Bound states of a tree with three attractive vertices and one lead

The wires are AB, AC, AD, BE, CF, EG, EH, FI, GJ of length 1. A half-infinite lead starts at A. A continuous ψ has the energy ∫ψ′² + Σαψ(vertex)², with α = −1 at E; α = −1/2 at G and J; α = 0 at A, D, H and I; α = 1 at B; α = 2 at C and F. Count the levels λ = −κ² below the continuum, and bound them.

Bounds on λ and κ are rounded outwards (lower ones down, upper ones up), and for the supersolution κ coth κℓ is rounded down and κ/sinh κℓ up. Percentages and factors come from the printed bounds, and are rounded up.

For given vertex values, named after the vertices, the least energy is approached with ψ linear on the wires and nearly constant on the leads:

3A² + 3B² + 4C² + D² + 2E² + 4F² + 3G²/2 + H² + I² + J²/2 − 2AB − 2AC − 2AD − 2BE − 2CF − 2EG − 2EH − 2FI − 2GJ
= (D − A)² + (H − E)² + (I − F)² + 3(F − C/3)² + (11/3)(C − 3A/11)² + (19/11)(A − 11B/19)² + (46/19)(B − 19E/46)² + (27/46)(E − 46G/27)² − (11/54)(G + 54J/11)² + (119/22)J².

With one negative square, there is exactly one negative level.

Cutting every wire at its midpoint lowers all levels, and forcing ψ = 0 at a vertex's neighbours raises the lowest. Either way, each attractive vertex is left at the centre of a star, whose κ solves one equation.

vertex | cut star | pinned star
E | κ[3 tanh(κ/2)] = 1, κ ≤ 0.84 | unbound: Σ1/ℓ = 3 ≥ 1
G | κ[2 tanh(κ/2)] = 1/2, κ ≤ 0.723 | unbound: Σ1/ℓ = 2 ≥ 1/2
J | κ[tanh(κ/2)] = 1/2, κ ≤ 1.044 | unbound: Σ1/ℓ = 1 ≥ 1/2

So λ₁ ≥ −1.09. No pinned star binds, though the network does.

For given vertex values, the least energy plus κ²∫ψ² is a quadratic form. Its matrix Q has the diagonal α + κ×(leads) + Σκ coth κℓ and the off-diagonals −κ/sinh κℓ. At κ = 0.73, (κ coth κℓ, κ/sinh κℓ) is (1.171, 0.917) for ℓ = 1. Rounded down and applied to (3, 8, 1, 3, 24, 1, 38, 19, 1, 52), Q gives

A: 4.243×3 − 0.917×(8 + 1 + 3) = 1.725
B: 3.342×8 − 0.917×(3 + 24) = 1.977
C: 4.342×1 − 0.917×(3 + 1) = 0.674
D: 1.171×3 − 0.917×3 = 0.762
E: 2.513×24 − 0.917×(8 + 38 + 19) = 0.707
F: 4.342×1 − 0.917×(1 + 1) = 2.508
G: 1.842×38 − 0.917×(24 + 52) = 0.304
H: 1.171×19 − 0.917×24 = 0.241
I: 1.171×1 − 0.917×1 = 0.254
J: 0.671×52 − 0.917×38 = 0.046

Such a positive vector with no negative row (a supersolution) makes Q positive semidefinite, so λ₁ ≥ −0.5329. In general Q has one negative pivot for each level below −κ². Take the pivots from A to J.

At κ = 0.718 they are 4.22, 3.13, 4.12, 0.942, 2.22, 4.12, 1.45, 0.687, 0.961, 0.00089, and at 0.717 the negative one is J's −0.00090, so −0.5156 ≤ λ₁ ≤ −0.5140.

Against that upper bound, κ² of the deepest cut star overstates the binding energy by at most a factor of 2.2, and the supersolution, with κ set just above the numerical ground state's, overstates it by at most 3.7%.

With R the inverse of the zero-energy form's matrix, changing one α by −1/Rᵥᵥ makes that form singular, and a level passes through zero.

vertex | α | Rᵥᵥ | the count becomes
A | 0 | 88/119 | 2 for α < −119/88 ≈ −1.35
B | 1 | 57/119 | 2 for α < −62/57 ≈ −1.09
C | 2 | 39/119 | 2 for α < −41/39 ≈ −1.05
D | 0 | 207/119 | 2 for α < −119/207 ≈ −0.575
E | −1 | 46/119 | 2 for α < −165/46 ≈ −3.59
F | 2 | 44/119 | 2 for α < −31/44 ≈ −0.705
G | −1/2 | −54/119 | 0 for α ≥ 46/27 ≈ 1.70
H | 0 | 165/119 | 2 for α < −119/165 ≈ −0.721
I | 0 | 163/119 | 2 for α < −119/163 ≈ −0.730
J | −1/2 | 22/119 | 2 for α < −65/11 ≈ −5.91